Carrying a lower bound's operators from one geometry to the next: 6 electrons in 5 orbitals of the cation C=C(F)O[NH3+] with its H6–C1–C2–F dihedral at 0°

The cation C₂H₅FNO⁺ (SMILES C=C(F)O[NH3+], with its heavy atoms numbered from the left), turned about its C1–C2 bond so that the dihedral H6–C1–C2–F is 0° (from 4°). Bond lengths in Å: C1–C2 1.31; C1–H7 1.07. We keep 6 electrons in 5 atom-centred combinations of RHF/6-31G orbitals, and freeze the other 34. They are 1 = sp(C1→H7), 2 = s(H7), 3 = p(F), 4 = p(C1), 5 = p(C2).

Let a_p and b_p remove an up and a down electron from orbital p, and E_pq = a_p†a_q + b_p†b_q. Then H = Σ h_pq E_pq + ½ Σ (pq|rs) (E_pq E_rs − δ_qr E_ps) is defined by these rounded integrals, with h_pq = h_qp and (pq|rs) = (qp|rs) = (rs|pq). Any others are set to zero. That can drop small repulsion integrals, apart from their mean field, which we add to h. With that and the rounding, this H is only a model of the active space. Energies are in millihartree.
h11 = −2474, h22 = −1921, h33 = −2680, h44 = −2276, h55 = −2250, h12 = −424, h13 = −3, h14 = 2, h15 = −7, h23 = 1, h24 = −9, h25 = 2, h34 = 1, h35 = −101, h45 = −132
(11|11) = 805, (11|22) = 501, (11|33) = 203, (11|44) = 611, (11|55) = 324, (22|22) = 828, (22|33) = 154, (22|44) = 378, (22|55) = 233, (33|33) = 923, (33|44) = 213, (33|55) = 348, (44|44) = 608, (44|55) = 336, (55|55) = 651
(12|12) = 14, (14|14) = 69, (15|15) = 2, (24|24) = 4, (35|35) = 3, (45|45) = 5
(11|34) = 5, (11|35) = −4, (11|45) = −14, (22|12) = 23, (22|14) = 2, (22|24) = 2, (22|35) = −2, (22|45) = −5, (33|12) = −4, (33|34) = 6, (33|35) = −10, (33|45) = −6, (44|12) = −12, (44|34) = 4, (44|35) = −3, (44|45) = −8, (55|12) = −4, (55|35) = −3, (55|45) = −10
(14|15) = −5, (14|24) = 2

E₀ is the lowest energy of this finite-basis H for 6 electrons with total spin 0. ⟨H⟩ is linear in the moments γ_pq = ⟨E_pq⟩ and Γ(pq|rs) = ⟨E_pq E_rs⟩ − δ_qr γ_ps, the spin-free one- and two-electron reduced density matrices (RDMs). As H is real, we can take the state to be real, with γ_pq = γ_qp and Γ(pq|rs) = Γ(rs|pq) = Γ(qp|sr). Minimizing ⟨H⟩ over all values of the moments that meet a chosen set of necessary conditions is a semidefinite program, and gives a lower bound (the variational 2-RDM method, or bootstrap).

Our operators are the excitations E_pq, the triplet excitations M_pq = √6 b_p†a_q, the singlet pairs S_pq = b_q a_p + b_p a_q, the triplet pairs T_pq = √6 a_q a_p, the hole pairs S† and T†, and c_p = √2 a_p and c†. The square roots only clear fractions. Averaging a state over all directions of its spin leaves γ and Γ unchanged, so we always do so, for trial states too. Then γ and Γ determine the averages of our operators' products. Normal ordering gives
⟨E_pq†E_rs⟩ = δ_pr γ_qs + Γ(qp|rs)
⟨M_pq†M_rs⟩ = 3δ_pr γ_qs − Γ(qp|rs) − 2Γ(qs|rp)
⟨T_pq†T_rs⟩ = Γ(pr|qs) − Γ(ps|qr)
For holes, add 2δ_pq w_rs + 2δ_rs w_pq − δ_ps w_rq − δ_rq w_ps to each Γ(pq|rs), where w = δ − γ.

The N-representability conditions that we impose are:
- Sum rules, two for the number of electrons and one for the total spin: Σ γ_pp = 6, Σ_r Γ(pq|rr) = 5γ_pq and Σ_r Γ(pr|rq) = −γ_pq.
- Box bounds: 0 ≤ γ_pp ≤ 2, 0 ≤ Γ(pp|qq) ≤ 4, and any other γ is within ±1 and Γ within ±2.
- ⟨A†A⟩ ≥ 0 for each single operator A above.
- The square O†O has ⟨O†O⟩ ≥ 0 for every real combination O of the operators in a chosen basis, so that their moment matrix ⟨A†B⟩ is positive semidefinite. It has a block for each type of operator, and the constant 1 counts as type E. Complete blocks give the P (S, T), Q (S†, T†) and G (E, M) conditions.

This H is small enough to diagonalize, so we do that first. To make a trial state, we take the main kets of the exact lowest state, and optimize and round their amplitudes. This trial state, which we don't normalize, gives an upper bound. In its kets, pq creates the singlet pair a_p†b_q† + a_q†b_p†, and pp creates a_p†b_p†.
ψ = 200|11 33 45⟩ + 200|12 33 45⟩ + 161|11 33 55⟩ + 144|12 33 55⟩ + 131|22 33 45⟩ + 115|12 33 44⟩ + 111|11 33 44⟩ + 89|22 33 55⟩ + 83|22 33 44⟩ − 43|12 34 55⟩ − 42|11 34 55⟩ − 29|22 34 55⟩ + 27|12 35 44⟩ + 26|11 35 44⟩ + 20|22 35 44⟩ + 12|14 25 33⟩ − 9|33 44 55⟩ − 3|14 23 55⟩ + 2|12 44 55⟩
Its energy is U ≈ −10167.615, and its correlation energy, counted from the determinant of its most occupied natural orbitals, is 45. The orbitals hold 1.18, 0.82, 1.96, 0.94 and 1.10 electrons. By the gap we mean U minus the lower bound, and by a gain or loss a rise or fall of the lower bound. We also solve with complete blocks beforehand, and use that bound and E₀ to judge our progress and decide when to stop.

We start from 40 operators, and add 3 by a quick search that, after each solve, takes the candidate with the highest estimated gain per operator. That gives this basis:
Complete blocks: S, S†, T
Block T†: T13†, T14†, T24†
The bound is then −10195.03.

At each step we look for single operators or small groups that would rule out the current minimizer, and shortlist them, mainly by cheap estimates that use ψ. We try each candidate by solving again, and keep the one that raises the bound most per operator. Those that we show or work through are picked afterwards: the winner, and a sample that favours large gains and violations. Choices are made before rounding, and ties or very near ties are broken arbitrarily. Gains, losses and computed bounds follow from the rounded gaps, so a very small gain or loss shows as zero. Moments, matrix entries, weights and other diagnostics are each rounded from unrounded values, so they can disagree in the last digits, or show as zero when small. Numbers are computed in floating point unless they are called proved. Proved bounds are rounded outwards, and the windows between them come from the printed numbers, as do percentages. By the minimizer we mean the optimal moments, taken near their analytic centre if they aren't unique.

The dual solution is a certificate: it writes ⟨H⟩ as the bound plus nonnegative terms, such as weighted squares. A term's slack is its value in ψ, so the slacks add up to the gap and show where the bound, or ψ, falls short. In a tight certificate, an operator's square can therefore have a large weight only if the operator nearly annihilates ψ. A certificate's split into squares isn't unique, so squares that we quote in different places can come from different splits.

Step 1. The gap is 27.41. We try 22 candidates, and show 5.
Slack in each block or other part of the certificate, leaving out any that rounds to zero: single operators 1.1, S 2.3, S† 10.4, T 7.9, T† 5.7.
Terms with most slack, taking at most one from each block: the square of T14 − 0.83 T24 − 0.05 T12 − 0.03 T15 + … with weight 42 has 7; the square of T14† + 0.62 T24† + … with weight 46 has 6; the square of S12† + 0.7 S22† + 0.68 S11† + 0.08 S44† + … with weight 138 has 5.
The off-diagonal moments that lower the minimizer's energy most, relative to ψ, are Γ(11|35) = 0.56 (0.22 in ψ; coefficient −8 in ⟨H⟩, counting every term with this moment), γ45 = 0.906 (0.899 in ψ; coefficient −264 in ⟨H⟩), γ35 = 0.204 (0.194 in ψ; coefficient −202 in ⟨H⟩) and Γ(12|22) = 0.353 (0.380 in ψ; coefficient 46 in ⟨H⟩).
Gains from some candidates: E31 and E51 → 0.81; M44 and M54 → 1.29; T15† → 0.44; T23† → 1.05; T45† → 0.00.
A larger group can help where its members can't. So when progress is slow, we may also add many of a block's operators at once, and repeatedly drop those that the certificate needs least. Of the groups along the way that are small enough for one step (never over 14) and keep over 15% of the gain that the pruning starts with, we take the one that gains most per operator. Blocks that are hardly violated or lack fewer than four operators are left out. A dash means that the operators added gain too little to be worth pruning, or that pruning left no such group.
block | lowest eigenvalue if complete | missing operators | gain from all | group left by pruning | its gain | per operator
E | −0.55 | 26 | 22.68 | E11, E12, E21, E22, E44 | 18.98 | 3.80
M | −0.48 | 25 | 3.49 | M12, M21 | 1.20 | 0.60
T† | −0.80 | 7 | 1.63 | – | – | –
We keep E11, E12, E21, E22 and E44.

If a square averages to −v at the minimizer, forcing it up to zero should raise the bound by about kv²/2, where k is its stiffness. A new operator often gains more than that, since it allows other squares too. One extra solve gives the stiffness of every square: 1/k = gᵀ(∇²Φ)⁻¹g, where g is the gradient of that average with respect to the independent moments, and Φ = −μ Σ log det is the interior-point solver's barrier, summed over the blocks and scalar inequalities, at the central path's point with μ = gap/200. These estimates can be a poor guide, so we leave them out at steps where box bounds account for much of the gap.

Step 2. The gap is 8.43. We try 36 candidates, and show 12.
Slack by part: single operators 1.4, E 0.5, S 1.5, S† 3.0, T 1.9, T† 0.1.
Terms with most slack: the square of S14† + 0.71 S24† − 0.34 S15† − 0.31 S25† + … with weight 93 has 2.1; the square of T14 − 0.72 T24 − 0.44 T15 + 0.28 T13 + … with weight 5.1 has 1.2; the square of S14 − 0.91 S24 + 0.36 S25 − 0.3 S15 + … with weight 71 has 1.1.
(a) The minimizer has Γ(11|33) = 2.335 (2.305 in ψ), Γ(11|11) = 0.590 (0.610 in ψ), γ11 = 1.176, γ33 = 1.953, Γ(11|12) = 0.587, Γ(12|21) = 0.588, Γ(12|33) = 1.900 and Γ(33|33) = 1.907. For O = E11 − 0.9 E33 + 0.66 E21,
⟨O†O⟩ = [γ11 + Γ(11|11)] + 0.81[γ33 + Γ(33|33)] + 0.4356[γ11 + Γ(12|21)] − 1.8Γ(11|33) + 1.32Γ(11|12) − 1.188Γ(12|33) = 1.766 + 3.127 + 0.768 − 4.203 + 0.775 − 2.257 = −0.024, against 0.059 in ψ.
Adding E33 would give the enlarged matrix the lowest eigenvalue −0.020, whose eigenvector's square has stiffness 3800, which suggests a gain of 0.76. It gains 0.99.
(b) The minimizer has Γ(13|42) = 0.31 (0.10 in ψ; coefficient 0 in ⟨H⟩) and Γ(12|43) = −0.38 (−0.18 in ψ; coefficient 0 in ⟨H⟩). For A = T23† and B = T14†,
⟨A†A⟩ = 6 − 3γ22 − 3γ33 + Γ(22|33) − Γ(23|32) = 0.02
⟨A†B⟩ = Γ(12|43) − Γ(13|42) = −0.69, ⟨B†B⟩ = 6 − 3γ11 − 3γ44 + Γ(11|44) − Γ(14|41) = 1.35
So O = A + 0.4B has ⟨O†O⟩ = −0.32, against 0.063 in ψ.
Adding T23† would give eigenvalue −0.31 and stiffness 2.4, so we expect 0.12. It gains 1.73.
(c) The minimizer has Γ(11|34) = −0.40 (−0.23 in ψ; coefficient 10 in ⟨H⟩), Γ(11|44) = 1.08, Γ(13|31) = −1.176, Γ(13|41) = 0.28 and Γ(14|41) = −0.62. For O = M31 − 0.2 M41,
⟨O†O⟩ = [3γ11 − 2Γ(11|33) − Γ(13|31)] + 0.04[3γ11 − 2Γ(11|44) − Γ(14|41)] + 0.4[2Γ(11|34) + Γ(13|41)] = 0.034 + 0.080 − 0.208 = −0.094, against 0.010 in ψ.
Adding M31 and M41 would give eigenvalue −0.091 and stiffness 670, so we expect 2.8. They gain 1.49.
Gains from other candidates: E31 → 0.03; E45 → 0.12; E55 → 0.96; M31, M51 and M54 → 0.44; T12† → 0.04; T15† → 0.11; T15†, T34† and T35† → 0.15; T34† → 0.00; T35† → 0.00.
We keep T23†, which puts a triplet pair into s(H7) and p(F).

In tables, O combines the new operators, and perhaps some already in the basis, so that its square has a negative average at the minimizer.

Step 3, showing only what we keep:
step | gap | add | O | ⟨O†O⟩ | in ψ | gain
3 | 6.70 | T15† | T23† − 0.4 T15† | −0.24 | 0.026 | 0.40

Step 4. The gap is 6.30. We try 48 candidates, and show 5.
Slack by part: single operators 0.3, E 0.5, S 1.5, S† 2.9, T 0.8, T† 0.3.
Off the diagonal, the energy is lowered most by Γ(14|41) = −0.62 (−0.58 in ψ; coefficient 69 in ⟨H⟩), Γ(11|45) = 1.10 (1.06 in ψ; coefficient −28 in ⟨H⟩), γ35 = 0.200 (0.194 in ψ; coefficient −202 in ⟨H⟩) and Γ(14|14) = −0.017 (−0.007 in ψ; coefficient 69 in ⟨H⟩).
Gains from some candidates: E55 → 0.12; M44 and M54 → 0.10; T25† → 0.05; T34† → 0.01; T35† → 0.00.
We again try pruning whole blocks.
block | lowest eigenvalue if complete | missing operators | gain from all | group left by pruning | its gain | per operator
E | −0.19 | 21 | 1.57 | E31, E45, E51, E54, E55 | 0.88 | 0.18
M | −0.19 | 25 | 2.06 | M11, M12, M21, M22, M31, M43, M45, M51, M53, M54, M55 | 1.85 | 0.17
T† | −0.32 | 5 | 0.29 | – | – | –
We keep E31, E45, E51, E54 and E55.

Steps 5 and 6, showing only what we keep:
step | gap | add | O | ⟨O†O⟩ | in ψ | gain
5 | 5.42 | M12, M22, M54 | M12 + 0.6 M22 − 0.2 M54 | −0.025 | 0.029 | 0.37
6 | 5.05 | M21 | M21 − M22 + 0.2 M54 | −0.028 | 0.024 | 0.43

With 16 operators added, the gap is 4.62. We stop here, and accept this gap against the 1.913 that complete blocks would leave. We try removing each operator in turn, and drop 11 that add little. We keep these, with a gap of 4.82:
Complete blocks: S†
Block E: E11, E12, E21, E22, E31, E44, E45, E51, E54, E55
Block M: M12, M21, M22, M54
Block S: all but S13, S23 and S25
Block T: T12, T24, T34, T45
Block T†: T13†, T14†, T15†

The sum-of-squares certificate for the conditions that we chose, rounded to rational numbers and verified in exact arithmetic, proves E₀ ≥ −10172.44. These are some of its main squares:
weight | operator | slack
145 | E22 + 0.88 E12 − 0.77 E11 − 0.6 E21 + … | 0.35
52 | S22 − 0.54 S12 − 0.12 S55 − 0.12 S11 + … | 0.14
47 | S45 − 0.96 S55 − 0.48 S44 + 0.34 S35 + … | 0.23
37 | M22 + 0.79 M12 − 0.48 M21 − 0.13 M54 | 0.25
The operator E22 − 0.8 E21 takes an electron from the antibonding combination of s(H7) and sp(C1→H7), φ2 − 0.8φ1 (where φ_p is orbital p), which holds only 0.018 electrons. So its square averages to only 0.038 in ψ, against 1.1 for E22 alone.
The operator S22 − 0.8 S12 takes an electron from the antibonding combination of s(H7) and sp(C1→H7), φ2 − 0.8φ1, which holds only 0.018 electrons. So its square averages to only 0.020 in ψ, against 0.51 for S22 alone.
The operator S45 − 1.1 S44 takes an electron from the antibonding combination of p(C2) and p(C1), φ5 − 1.1φ4, which holds only 0.12 electrons. So its square averages to only 0.19 in ψ, against 1.4 for S45 alone.

With the trial state, we have proved −10172.44 ≤ E₀ ≤ −10167.61, a window of 4.83, or 11% of ψ's correlation energy. Our earlier diagonalization gave E₀ ≈ −10167.83, so the lower bound is off by 4.61 and the upper by 0.22.

The next geometry: 6 electrons in 5 orbitals of the cation C=C(F)O[NH3+] with its H6–C1–C2–F dihedral at 70°. We number each geometry's orbitals to match the last as well as we can, by their names, integrals and mean-field density, and carry each operator over by those numbers. H now has these integrals:
h11 = −2478, h22 = −1945, h33 = −2685, h44 = −2279, h55 = −2218, h12 = −418, h13 = −3, h14 = 29, h15 = 42, h24 = 75, h25 = −15, h34 = −1, h35 = −113, h45 = −134
(11|11) = 800, (11|22) = 496, (11|33) = 204, (11|44) = 601, (11|55) = 326, (22|22) = 826, (22|33) = 164, (22|44) = 376, (22|55) = 237, (33|33) = 920, (33|44) = 222, (33|55) = 355, (44|44) = 595, (44|55) = 339, (55|55) = 648
(12|12) = 13, (14|14) = 67, (15|15) = 2, (24|24) = 5, (35|35) = 4, (45|45) = 5
(11|14) = −10, (11|15) = 5, (11|34) = 5, (11|35) = −3, (11|45) = −15, (22|12) = 21, (22|14) = −22, (22|15) = 4, (22|24) = −9, (22|34) = 2, (22|45) = −5, (33|12) = −2, (33|14) = −8, (33|15) = 4, (33|34) = 6, (33|35) = −10, (33|45) = −10, (44|12) = −12, (44|14) = −15, (44|15) = 2, (44|24) = 3, (44|34) = 4, (44|35) = −3, (44|45) = −10, (55|12) = −3, (55|14) = −8, (55|24) = 2, (55|25) = −2, (55|34) = 2, (55|35) = −2, (55|45) = −11
(12|24) = −2, (14|15) = −5, (14|24) = 2

As before, we first diagonalize H, solve with complete blocks, and make a trial state:
ψ = 200|11 33 45⟩ + 200|12 33 45⟩ + 147|11 33 55⟩ + 134|12 33 44⟩ + 131|12 33 55⟩ + 130|11 33 44⟩ + 129|22 33 45⟩ + 96|22 33 44⟩ + 79|22 33 55⟩ − 45|12 34 55⟩ − 44|11 34 55⟩ + 32|12 35 44⟩ + 31|11 35 44⟩ − 29|22 34 55⟩ + 24|22 35 44⟩ − 14|11 25 33⟩ + 13|14 25 33⟩ + 12|15 22 33⟩ − 9|33 44 55⟩ + 6|15 33 44⟩ + 6|24 33 55⟩ + 5|11 23 55⟩ + 4|11 44 55⟩ + 4|12 44 55⟩ − 4|13 22 55⟩ + 3|11 23 45⟩ + 3|14 22 33⟩ − 3|14 23 55⟩ + 3|22 44 55⟩ − 2|13 22 45⟩
Its energy is U ≈ −10146.469, and its correlation energy, counted from the determinant of its most occupied natural orbitals, is 42. The orbitals hold 1.18, 0.82, 1.95, 1.02 and 1.03 electrons.

With the same 48 operators, the bound is −10163.38 and the gap is 16.91. This is what removing some of them would lose, for the last H and for this one:
operator | loss before | loss now
E12 | 5.08 | 8.09
E54 | 2.32 | 1.44
S24† | 10.32 | 123.6
S55† | 47.0 | 56.0
T24 | 7.99 | 47.0
T13† | 17.68 | 10.50

Step 1. The gap is 16.91. We try 50 candidates, and show 9.
Terms with most slack: 4.0(2 + Γ(24|55)) has 7.9.
(a) The minimizer has Γ(25|54) = 1.93 (−0.01 in ψ; coefficient 0 in ⟨H⟩), γ22 = 0.83, γ24 = −0.05, γ44 = 1.02, Γ(25|52) = −0.47 and Γ(45|54) = 0.60. For O = E52 − 0.7 E54,
⟨O†O⟩ = [γ22 + Γ(25|52)] + 0.49[γ44 + Γ(45|54)] − 1.4[γ24 + Γ(25|54)] = 0.36 + 0.79 − 2.63 = −1.48, against 1.2 in ψ.
Adding E52 gains 7.75.
(b) The minimizer has Γ(24|55) = −2 (−0.03 in ψ; coefficient 4 in ⟨H⟩), γ55 = 1.04, Γ(24|42) = −0.37 and Γ(55|55) = 0.37. For O = E42 + 0.8 E55,
⟨O†O⟩ = [γ22 + Γ(24|42)] + 0.64[γ55 + Γ(55|55)] + 1.6Γ(24|55) = 0.46 + 0.90 − 3.20 = −1.84, against 1.3 in ψ.
Adding E42 would constrain Γ(24|55), whose box-bound term has slack 7.9. It gains 7.65.
(c) The minimizer has Γ(22|55) = 0.81 and Γ(44|55) = 0.76. For O = M54 − 0.9 M52,
⟨O†O⟩ = [3γ44 − 2Γ(44|55) − Γ(45|54)] + 0.81[3γ22 − 2Γ(22|55) − Γ(25|52)] − 1.8[3γ24 − 2Γ(24|55) − Γ(25|54)] = 0.94 + 1.09 − 3.46 = −1.43, against 2.0 in ψ.
Adding M52 would constrain Γ(24|55), whose box-bound term has slack 7.9. It gains 3.43.
Gains from other candidates: E15 → 0.75; E24 → 7.44; T25 → 7.14; T25† and T45† → 8.01; T34† → 0.63; T35† → 0.53.
We keep E52, which moves an electron from s(H7) to p(C2). The operator E52 − 0.8 E51 takes an electron from the antibonding combination of s(H7) and sp(C1→H7), φ2 − 0.8φ1, which holds only 0.02 electrons. So its square averages to only 0.021 in ψ, against 0.37 for E52 alone. The new certificate has E52 in the square of E52 − 0.61 E51 − 0.52 E54 + 0.5 E55 + …, with weight 3.8.

Step 2. The gap is 9.16. We try 51 candidates, and show 6.
Slack by part: single operators 0.5, E 1.9, M 0.3, S 2.1, S† 3.7, T 0.5, T† 0.2.
add | lowest eigenvector of the enlarged matrix | eigenvalue −v | eigenvector's square in ψ | k | kv²/2 | gain
E32 | 0.7 E32 − 0.4 E55 + 0.4 E44 − 0.2 E45 + … | −0.36 | 0.028 | 0.18 | 0.01 | 0.31
E33 | 0.6 E33 − 0.4 E22 − 0.3 E11 + 0.3 E51 + … | −0.13 | 0.045 | 58 | 0.49 | 0.60
E42 | 0.6 E42 + 0.5 E55 + 0.3 E31 − 0.3 E11 + … | −0.24 | 0.043 | 0.27 | 0.01 | 0.54
S13, S23 | 0.5 S23 − 0.5 S45 − 0.5 S13 + 0.4 S55 + … | −0.080 | 0.0094 | 110 | 0.35 | 1.13
S25 | 0.6 S25 − 0.5 S55 − 0.4 S15 + 0.3 S11 + … | −0.048 | 0.0061 | 780 | 0.90 | 1.30
T25 | 0.8 T45 + 0.5 T25 − 0.3 T24 + 0.1 T34 + … | −0.33 | 0.087 | 0.89 | 0.05 | 0.30
We keep S25, which takes a singlet pair from s(H7) and p(C2). The operator S25 − 0.8 S15 takes an electron from the antibonding combination of s(H7) and sp(C1→H7), φ2 − 0.8φ1, which holds only 0.02 electrons. So its square averages to only 0.021 in ψ, against 0.38 for S25 alone. The new certificate has S25 in the square of S55 − 0.82 S44 − 0.79 S25 + 0.47 S15 + …, with weight 16.

Steps 3 to 10, showing only what we keep:
step | gap | add | O | ⟨O†O⟩ | in ψ | gain
3 | 7.86 | 1 | E52 + 0.9 E11 + 0.9 E22 − 0.8 E51 − 1.7 | −0.10 | 0.023 | 0.97
4 | 6.89 | E25 | E44 − 0.7 E45 − 0.7 E55 + 0.5 E54 + 0.2 E25 − 0.1 E21 | −0.016 | 0.045 | 0.40
5 | 6.49 | S13 | S11 − S12 − 0.6 S14 + 0.5 S15 − 0.1 S13 | −0.0069 | 0.018 | 0.28
6 | 6.21 | E24 | E44 − E55 − 0.8 E24 + 0.8 E25 − 0.7 E45 + 0.7 E54 | −0.15 | 0.091 | 0.30
7 | 5.91 | T25 | T12 + 0.2 T24 − 0.17 T25 | −0.0086 | 0.0051 | 0.22
8 | 5.69 | E42 | E31 + 0.8 E52 + 0.6 E42 | −0.15 | 0.024 | 0.41
9 | 5.28 | E14 | E14 + 0.7 E24 − 0.7 E55 + 0.6 E44 + 0.5 E54 − 0.4 E45 | −0.080 | 0.028 | 0.27
10 | 5.01 | E41 | E31 − 0.8 E41 + 0.6 E42 | −0.010 | 0.0090 | 0.35

With 10 operators added, the gap is 4.66. We stop here to keep the program small. We try removing each operator in turn, and drop T13†, T14† and T15†, which add little. The gap is then 4.68.

The sum-of-squares certificate for the conditions that we chose, rounded to rational numbers and verified in exact arithmetic, proves E₀ ≥ −10151.15. These are some of its main squares:
weight | operator | slack
390 | E22 + 0.51 E12 − 0.31 E21 − 0.99 + … | 0.37
110 | E11 + 0.63 E44 − 0.49 E12 − 1.57 + … | 0.39
71 | M22 + 0.86 M12 − 0.44 M21 − 0.1 M54 | 0.57
47 | S55 − 0.79 S45 − 0.4 S35 + 0.21 S15 + … | 0.30
To see why M12 and M22 go together, note that M12|22 33 45⟩ = −M22|12 33 45⟩. These kets have amplitudes 129 and 200 in ψ, so they cancel in M12 + 0.65 M22. Its square averages to 0.0076 in ψ, against 0.76 for M12 alone.

With the trial state, we have proved −10151.15 ≤ E₀ ≤ −10146.46, a window of 4.69, or 11% of ψ's correlation energy. Our earlier diagonalization gave E₀ ≈ −10146.67, so the lower bound is off by 4.48 and the upper by 0.21.

Here is a summary, with the gap that each H has if we give it the final basis, or complete blocks:
H6–C1–C2–F in degrees | gap at first | added | dropped | kept | gap then | with the final basis | with complete blocks
0 | 27.41 | 16 | 11 | 48 | 4.82 | 3.49 | 1.913
70 | 16.91 | 10 | 3 | 55 | 4.68 | 4.68 | 1.670